Inner projections for two electrons on a sphere, with truncated Coulomb repulsion

Two electrons on the surface of a sphere in ℝ³ have H = −½(∇₁² + ∇₂²) + V, with V = 3/(1 + r) along the chord r, for unit radius. E is the lowest level of symmetry ¹Fᵉ, whose states are functions of r times (ζ₁z₂ − ζ₂z₁)(ζ₁² − ζ₂²), with ζ = x + iy.

Bounds are rounded outwards (lower ones down, upper ones up). Gaps come from the printed numbers.

Write the state as f(r) times the free state with orbital momenta 1 and 3. On f, H = 7 + K + V, and means ⟨…⟩ have the weight r⁵(4 − r²)² on [0, 2]. Here Krᵏ = ¼k(k + 10) rᵏ − k(k + 4) rᵏ⁻², so Kr² = −12 + 6r² and Kr³ = −21r + (39/4)r³. Its levels are 0, 6, 14, … ⟨Krᵏ⟩ = 0 and ⟨r⟩ = 320/231 give ⟨r²⟩ = 2, ⟨r³⟩ = 1280/429, ⟨r⁴⟩ = 32/7, ⟨r⁵⟩ = 1024/143, ⟨r⁶⟩ = 80/7 and ⟨r⁷⟩ = 4096/221.

Schwarz's inequality gives V ≥ |g⟩⟨g|/⟨g²/V⟩ for any g. Choosing g = (K − ε)f makes this weaker repulsion solvable: it lifts as many of K's levels above ε as the quadratic form G = ⟨fg⟩ + ⟨g²/V⟩ has negative directions. Try f = 1, with Kf = 0 and 1/V = (1 + r)/3:
⟨(1 + r)f²⟩ = ⟨1 + r⟩ = 1 + 320/231 = 551/231.
So G = (551/693)ε² − ε, negative from 0 to 1.258. Hence E − 7 ≥ 1.257.

At ε = 1.273, one level must be lifted:
f = 1 + 0.075r² − 0.018r³
g = −2.173 + 0.378r + 0.354525r² − 0.152586r³
⟨fg⟩ ≈ ⟨−2.173 + 0.378r + 0.19155r² − 0.085122r³ + 0.019785375r⁴ − 0.0178254r⁵ + 0.002746548r⁶⟩ ≈ −1.526049
⟨g²/V⟩ ≈ ⟨1.5739763 + 1.0263803r − 1.0135566r² − 0.155574r³ + 0.31383087r⁴ − 0.032619381r⁵ − 0.028302872r⁶ + 0.0077608291r⁷⟩ ≈ 1.525956.
G ≈ −0.000093 < 0, so E − 7 ≥ 1.273. Bazley's projection on 1, 2, 4, 8 and 16 of K's eigenfunctions gives 1.257, 1.2719, 1.273122, 1.27316898 and 1.273169807.

Building f from the first n of 1, r², r³, …, with Rayleigh–Ritz in the same, encloses E − 7. Gaps are relative to V's shift of this level, about 1.27.
n | lower | upper | gap | time
2 | 1.2719 | 1.2734 | 0.12% | 8 ms
3 | 1.273087 | 1.273175 | 0.0069% | 10 ms
4 | 1.2731642 | 1.2731701 | 0.00046% | 10 ms
6 | 1.273169787 | 1.273169816 | 2.3×10⁻⁶% | 20 ms
So, with Bazley's lower bound, 8.273169807 ≤ E ≤ 8.273169816.